The Neumann gap of a polyomino of 25 squares

· · · · A B · ·
· · · · C D E F
· · · G H I J K
· · L M N O · ·
P Q R S T · · ·
U V · · W · · ·
· X · · Y · · ·

With ∂ψ/∂n = 0 on the boundary of these 25 unit squares, the continuum −∇² has λ₁ = 0. Bound λ₂. How good are the upper bounds from its area and moments?

Bounds are rounded outwards (lower ones down, upper ones up). Widths and ratios come from the printed bounds.

Let m be the mean of ψ on a square. Over adjacent pairs, Σ(m − m′)² ≤ ∫|∇ψ|², and the variance within the squares is at most ∫|∇ψ|²/π². Adding the variances between and within them gives 1/λ₂ ≤ 1/a + 1/π², where a is the gap of the squares' graph Laplacian.

Dropping BD, DI, EJ, FK, GM, IO, RS, ST and UV leaves a tree. Join every pair of squares by its path. By Cauchy–Schwarz, 25/a is at most the largest total length of the paths through one link.

link | smaller side | sizes | each side's summed distances to it | total length
HN | ABCDEFGHIJK | 11, 14 | 22, 41 | 11×14 + 14×22 + 11×41 = 913
MN | LMPQRSUVX | 9, 16 | 25, 40 | 9×16 + 16×25 + 9×40 = 904
LM | LPQRUVX | 7, 18 | 17, 57 | 7×18 + 18×17 + 7×57 = 831
LR | PQRUVX | 6, 19 | 11, 75 | 6×19 + 19×11 + 6×75 = 773
QR | PQUVX | 5, 20 | 6, 94 | 5×20 + 20×6 + 5×94 = 690
CH | ABCDEF | 6, 19 | 9, 62 | 6×19 + 19×9 + 6×62 = 657
CD | DEF | 3, 22 | 3, 84 | 3×22 + 22×3 + 3×84 = 384
HI | IJK | 3, 22 | 3, 71 | 3×22 + 22×3 + 3×71 = 345
NT | TWY | 3, 22 | 3, 68 | 3×22 + 22×3 + 3×68 = 336
PQ | PU | 2, 23 | 1, 117 | 2×23 + 23×1 + 2×117 = 303
QV | VX | 2, 23 | 1, 117 | 2×23 + 23×1 + 2×117 = 303
DE | EF | 2, 23 | 1, 106 | 2×23 + 23×1 + 2×106 = 281
IJ | JK | 2, 23 | 1, 93 | 2×23 + 23×1 + 2×93 = 255
TW | WY | 2, 23 | 1, 90 | 2×23 + 23×1 + 2×90 = 249
AC | AB | 2, 23 | 1, 87 | 2×23 + 23×1 + 2×87 = 243
PU | U | 1, 24 | 0, 140 | 24 + 140 = 164
VX | X | 1, 24 | 0, 140 | 24 + 140 = 164
EF | F | 1, 24 | 0, 129 | 24 + 129 = 153
JK | K | 1, 24 | 0, 116 | 24 + 116 = 140
WY | Y | 1, 24 | 0, 113 | 24 + 113 = 137
AB | B | 1, 24 | 0, 110 | 24 + 110 = 134
MS | S | 1, 24 | 0, 80 | 24 + 80 = 104
GH | G | 1, 24 | 0, 76 | 24 + 76 = 100
NO | O | 1, 24 | 0, 73 | 24 + 73 = 97

So a ≥ 25/913 and λ₂ ≥ 0.0273. The full Laplacian has the diagonal (2, 2, 3, 4, 3, 2, 2, 4, 4, 3, 2, 2, 4, 4, 2, 2, 3, 3, 3, 3, 2, 3, 2, 1, 1). With 0.0836 taken off it, the pivots are 1.92, 1.39, 2.20, 2.34, 2.49, 1.51, 1.92, 2.74, 2.76, 1.80, 0.255, 1.92, 2.67, 2.44, −0.593, 1.92, 2.39, 1.97, 2.35, 3.33, 1.25, 1.09, 1.62, 0.00045, 0.290. Only O's is negative, so a > 0.0836 and λ₂ ≥ 0.0828. From above, try a bilinear ψ with these corner values:

  ·   ·   ·   · −12 −12 −12   ·   ·
  ·   ·   ·   · −11 −11 −12 −13 −14
  ·   ·   ·  −2  −6  −9 −11 −13 −14
  ·   ·   6   2  −3  −6  −9 −13 −14
 21  19  11   5   0  −3  −7   ·   ·
 21  20  16   6   1   0   ·   ·   ·
 22  22  22   ·   1   1   ·   ·   ·
  ·  23  23   ·   1   1   ·   ·   ·

Summed from A to Y, ∫|∇ψ|² = (6 + 4 + 96 + 28 + 16 + 6 + 196 + 108 + 76 + 64 + 6 + 250 + 204 + 108 + 112 + 16 + 286 + 454 + 156 + 52 + 16 + 136 + 4 + 6 + 0)/6 = 401, ∫ψ² = (4764 + 4972 + 3126 + 4174 + 5410 + 6564 + 280 + 1350 + 2794 + 4792 + 6564 + 1420 + 138 + 378 + 1462 + 14770 + 9940 + 3472 + 402 + 34 + 16264 + 14464 + 22 + 18228 + 36)/36 = 3495 and ∫ψ = 1. Without its mean, ψ gives λ₂ ≤ 0.115. On triangles of diameter h, Crouzeix–Raviart elements with Liu's correction, and conforming linear ones, give these lower and upper bounds:

h | edges | lower | upper | width/upper | time
1 | 167 | 0.092 | 0.115 | 20% | 20 ms
1/2 | 634 | 0.0976 | 0.1067 | 8.5% | 40 ms
1/4 | 2468 | 0.1001 | 0.1037 | 3.5% | 80 ms
1/8 | 9736 | 0.1011 | 0.1026 | 1.5% | 0.7 s (also bounding λ₃ to λ₆)

From the picture's lower left corner, the centroid is (41/10, 179/50), the variances of x and y are 1177/300 and 22777/7500, and their covariance is 269/125. So 4x + 3y, less its mean, gives λ₂ ≤ 0.177, which is 1.7 times the table's 0.1026. The disc of equal area (Szegő–Weinberger) gives 1.8412²π/25 ≤ 0.427, or 4.2 times.